Grand potential of free fermions on a two-dimensional net with coordination 3, 4 and 5 at T = 1/4

The infinite net has sites A to E in each cell (r₁,r₂). The bonds are A–D, A–D(0,−1), A–E, A–E(0,−1), B–B(0,1), B–C, B–E(−1,0), C–C(0,1), C–D, E–E(0,1) and their translates, where a bare letter means cell 0. Spinless fermions hop with the one-particle matrix h, whose elements are −1 on every bond, with site energies 0 on A, B, D, E and 2 on C measured from the chemical potential. With Boltzmann's constant 1, bound W = 1/5 − T ln 2 − Ω, where Ω is the grand potential per site.

Bounds are rounded outwards (lower ones down, upper ones up), and the gaps between them come from the printed numbers.

Over h's eigenvalues ε, Ω = ⟨ε⟩/2 − T⟨ln 2cosh(ε/2T)⟩. So W is the mean of g(x) = (1/4) ln cosh(2√x) over the spectrum of x = h². As a sum of T ln(1 + x/ν²) over Matsubara frequencies ν, g has derivatives of alternating sign. The absolute entries of h map the site weights (1, 1, 2, 1, 1) to (4, 5, 10, 4, 5), at most 5 times as much, so x ≤ 25.

Summing the squares in a row of hᵏ gives the diagonal of h²ᵏ.
At A, h²: 4×1² = 4; h⁴: 4² + 2×2² + 8×1² = 32; h⁶: 2×9² + 2×7² + 2×3² + 9×2² + 12×1² = 326.
At B, h²: 4×1² = 4; h⁴: 4² + 5×2² + 5×1² = 41; h⁶: 13² + 10² + 2×9² + 2×6² + 4×3² + 9×2² + 8×1² = 583.
At C, h²: 2² + 4×1² = 8; h⁴: 8² + 2×4² + 4×2² + 7×1² = 119; h⁶: 28² + 2×20² + 13² + 10² + 4×6² + 6×3² + 2×2² + 12×1² = 2071.
At D, h²: 3×1² = 3; h⁴: 3² + 2×2² + 7×1² = 24; h⁶: 10² + 2×7² + 2×3² + 10×2² + 9×1² = 265.
At E, h²: 5×1² = 5; h⁴: 5² + 3×2² + 11×1² = 48; h⁶: 3×10² + 2×9² + 4² + 6×3² + 7×2² + 11×1² = 571.

For k = 0, 1, …, the moments mₖ = ⟨xᵏ⟩ begin 1, 24/5, 264/5, 3816/5, 63368/5, 1136244/5, 21324132/5, 412162432/5. The means of (25 − x)xᵏ begin 101/5, 336/5, 2784/5, 32032/5, 447956/5, 7081968/5.

A Gauss, Radau or Lobatto rule replaces the spectrum by a few weighted nodes with the same moments up to order K, fixing none, one or both ends of x's range as nodes. The others are the roots of a polynomial that is orthogonal under the weight which vanishes at those ends. The rule integrates a Hermite interpolant of g, whose remainder has one sign, so rules with a node at 0 give lower bounds and the others upper bounds.
K = 1: Lobatto gives (101/125) g(0) + (24/125) g(25), so W ≥ 0.446.
   Gauss gives g(24/5), so W ≤ 0.923.
K = 2: Radau gives (31/55) g(0) + (24/55) g(11), so W ≥ 0.648.
   Radau gives 0.9320 g(336/101) + 0.06798 g(25) ≈ 0.689 + 0.158, so W ≤ 0.847.
K = 3: Lobatto gives 0.4836 g(0) + 0.48523 g(58/7) + (152/4875) g(25) ≈ 0 + 0.6143 + 0.0725, so W ≥ 0.686.
   Gauss, from the roots of 31x² − 531x + 912, gives 0.7840 g(1.936) + 0.21602 g(15.193) ≈ 0.410 + 0.384, so W ≤ 0.794.
K = 4: Radau, from the roots of 57x² − 1337x + 5644, gives (559/1411) g(0) + 0.4857 g(5.521) + 0.1181 g(17.94) ≈ 0 + 0.486 + 0.230, so W ≥ 0.716.
   Radau, from the roots of 5259x² − 71869x + 94128, gives 0.70964 g(1.467) + 0.27342 g(12.20) + 0.016936 g(25) ≈ 0.3082 + 0.4301 + 0.0394, so W ≤ 0.778.
K = 5: Lobatto, from the roots of 47064x² − 958377x + 3454070, gives 0.36565 g(0) + 0.47511 g(4.6794) + 0.1507 g(15.68) + 0.0085143 g(25) ≈ 0 + 0.4316 + 0.2723 + 0.0198, so W ≥ 0.723.
   Gauss, from the roots of 134160x³ − 3791511x² + 24326171x − 18964752, gives 0.5884 g(0.9025) + 0.32911 g(8.1573) + 0.08251 g(19.20) ≈ 0.1808 + 0.4130 + 0.1665, so W ≤ 0.761.

Gaps are relative to the last row's midpoint, W ≈ 0.745, and some odd K are skipped.
K | W ≥ | W ≤ | gap/W
6 | 0.732 | 0.756 | 3.2%
7 | 0.735 | 0.751 | 2.1%
8 | 0.7403 | 0.7491 | 1.2%
10 | 0.7427 | 0.7465 | 0.51%
12 | 0.7438 | 0.7455 | 0.23%
14 | 0.74427 | 0.74501 | 0.099%
16 | 0.74441 | 0.74475 | 0.046%
18 | 0.74449 | 0.74465 | 0.021%
20 | 0.744528 | 0.744597 | 0.0093%
These rules and 20 exact moments took 0.3 s. The high-temperature series begins 12/5 − 88/5 + 6784/25 − 8618048/1575 ≈ −5216, with growing terms. Over a range of T, K = 8 gives:
T | W ≥ | W ≤
1 | 0.448743 | 0.448749
1/2 | 0.62132 | 0.62208
1/4 | 0.7403 | 0.7491
1/8 | 0.805 | 0.830
1/16 | 0.837 | 0.873

The derivatives of ½√x tanh(√x/2T) and of √x alternate too. At K = 20, the first gives the energy −0.68310 ≤ ⟨H − μN⟩ ≤ −0.68260 per site, hence for the entropy s = (⟨H − μN⟩ − Ω)/T, 0.1388 ≤ s ≤ 0.1412. The second gives −0.7034 ≤ Ω ≤ −0.6939 at T = 0.